Pairing of 14 active neutrons in the orbits above ¹⁰⁰Sn: quasi-spin bounds

Above a frozen core, the model keeps four levels (d5/2, g7/2, s1/2, d3/2) at ε = 0, 0.2, 2.4, 2.6 MeV, with room for Ω = 3, 4, 1, 2 time-reversed pairs. All 14 neutrons are paired (seniority 0). With p_j pairs in level j, and S₊ = Σ S_j₊ creating a pair in any state,
H = 0.4 p₂ + 4.8 p₃ + 5.2 p₄ − G S₊S₋, G = 0.4 MeV.
Bound the lowest energy E in this sector.

Bounds are rounded outwards (lower ones down, upper ones up), and the terms that go into them to the safe side. Gaps come from the printed numbers, unless stated otherwise.

The levels are quasi-spins 3/2, 2, 1/2, 1, with S_j₊S_j₋ = p_j(Ω_j − p_j + 1). The Fermi sea p = (3, 4, 0, 0) gives E ≤ 1.6 − 0.4·(3·1 + 4·1) = −1.2. The total quasi-spin is ≤ 5, so its Casimir gives S₊S₋ ≤ 7·4 = 28 and E ≥ 1.6 − 0.4·28 = −9.6. The state φ that attains 28 fills each level to 7/10, and has energy (7/10)·16.8 − 11.2 ≤ 0.560.

Schur complement. The state φ draws 7 of 10 places without replacement, so its energy variance is (7·3/9)·[77.76/10 − (16.8/10)²] ≤ 11.5584. Orthogonal to φ the quasi-spin is ≤ 4, so S₊S₋ ≤ 6·3 and H ≥ 1.6 − 0.4·18 = −5.6. The lower root of (0.56 − E)(−5.6 − E) = 11.5584 gives E ≥ −7.108.

Cauchy–Schwarz. Here the hole ordering S₊S₋ = S₋S₊ + 4 does better. With weights w = 0.21, 0.31, 0.2, 0.28 of sum 1, S₋S₊ ≤ Σ S_j₋S_j₊/w_j, so H ≥ Σ f_j(p_j) − 1.6 with convex f_j:
f₁ = −(0.4/0.21)(p + 1)(3 − p), increments −1.905, 1.905, 5.714
f₂ = 0.4 p − (0.4/0.31)(p + 1)(4 − p), increments −2.181, 0.400, 2.981, 5.561
f₃ = 4.8 p − (0.4/0.2)(p + 1)(1 − p), increments 6.800
f₄ = 5.2 p − (0.4/0.28)(p + 1)(2 − p), increments 5.200, 8.057
The 7 smallest increments end at 5.561 (next: 5.714) and give p = (2, 4, 0, 1), so E ≥ −5.7143 + 1.6 − 2 + 2.3428 − 1.6 ≥ −5.372.

Barta. No off-diagonal element of H is positive, so E is at least the least local energy Hψ/ψ of any ψ > 0. With the amplitude Π x_j^p_j on each placement of the 7 pairs, Hψ/ψ = Σ 2ε_j p_j − G[7 + (Σ p_j/x_j)(Σ (Ω_j − p_j) x_j)]. For x = 1, 0.944, 0.286, 0.286, the five lowest of the 15 fillings p and the highest are
(3, 4, 0, 0): 1.6 − 0.4·(7 + 7.2373·0.858) ≥ −3.684
(3, 1, 1, 2): 15.6 − 0.4·(7 + 14.5489·2.832) ≥ −3.681
(2, 2, 1, 2): 16 − 0.4·(7 + 14.6082·2.888) ≥ −3.676
(1, 3, 1, 2): 16.4 − 0.4·(7 + 14.6675·2.944) ≥ −3.673
(0, 4, 1, 2): 16.8 − 0.4·(7 + 14.7268·3) ≥ −3.673
(1, 4, 0, 2): 12 − 0.4·(7 + 12.2303·2.286) ≥ −1.984
So E ≥ −3.684.

Two-level pieces. Write H as a sum of three pieces, each with one step of the spectrum and a share of G, so that E is at least the sum of their minima. With q pairs above level k, a piece is tridiagonal in q, for two quasi-spins that Perron–Frobenius makes maximal.
k | piece | quasi-spins | q | lowest ≥
1 | 0.4 q − 0.004 S₊S₋ | 3/2, 7/2 | 4 to 7 | 1.5222
2 | 4.4 q − 0.372 S₊S₋ | 7/2, 3/2 | 0 to 3 | −4.2200
3 | 0.4 q − 0.024 S₊S₋ | 4, 1 | 0 to 2 | −0.3932
Piece 1 has diagonal (1.524, 1.924, 2.34, 2.772) and off-diagonal −0.004·(√45, √48, √21). Shifted by −1.5222, its pivots are 0.00180, 0.00180, 0.391, 1.2 > 0.
Piece 2 has diagonal (−2.604, −1.18, 1.732, 6.132) and off-diagonal −0.372·(√21, √48, √45). Shifted by 4.2200, its pivots are 1.62, 1.24, 0.603, 0.016 > 0.
Piece 3 has diagonal (−0.336, −0.08, 0.272) and off-diagonal −0.024·(√28, 6). Shifted by 0.3932, its pivots are 0.0572, 0.0312, 0.0015 > 0.
Summing all three, E ≥ −3.091.

The projected BCS state (S₁₊ + 0.93 S₂₊ + 0.23 S₃₊ + 0.21 S₄₊)⁷|0⟩/7! has a squared norm of about 1.26, the t⁷ coefficient of (1 + t)³ (1 + 0.8649 t)⁴ (1 + 0.0529 t) (1 + 0.0441 t)². It has ⟨p⟩ ≈ 2.75, 3.62, 0.233, 0.399 and, from unrounded values, Σ 2ε_j⟨p_j⟩ ≤ 4.64014 and ⟨S₊S₋⟩ ≥ 18.71517, so E ≤ 4.64014 − 0.4·18.71517 ≤ −2.8459. Barta's least and greatest local energies Hψ/ψ for a converged ψ > 0 (15 components, 10 ms) give −2.8799 ≤ E ≤ −2.8798, with ⟨p⟩ ≈ 2.76, 3.63, 0.227, 0.384. That upper bound is a gain of 1.6798 MeV on the sea, of which this projected state misses 2.0%.

The column G = 0.4 gives the gap from each lower bound above to −2.8798, as a share of that gain. The other two use their own gains, and retuned, unrounded bounds.
method | G = 0.1 | G = 0.4 | G = 1.6 | time
Casimir | 3917% | 400% | 39% | <1 ms
Schur | 4154% | 252% | 3.3% | <1 ms
Cauchy–Schwarz | 629% | 148% | 41% | 40 ms
Barta | 169% | 48% | 1.1% | 30 ms
two-level pieces | 12% | 13% | 0.37% | 60 ms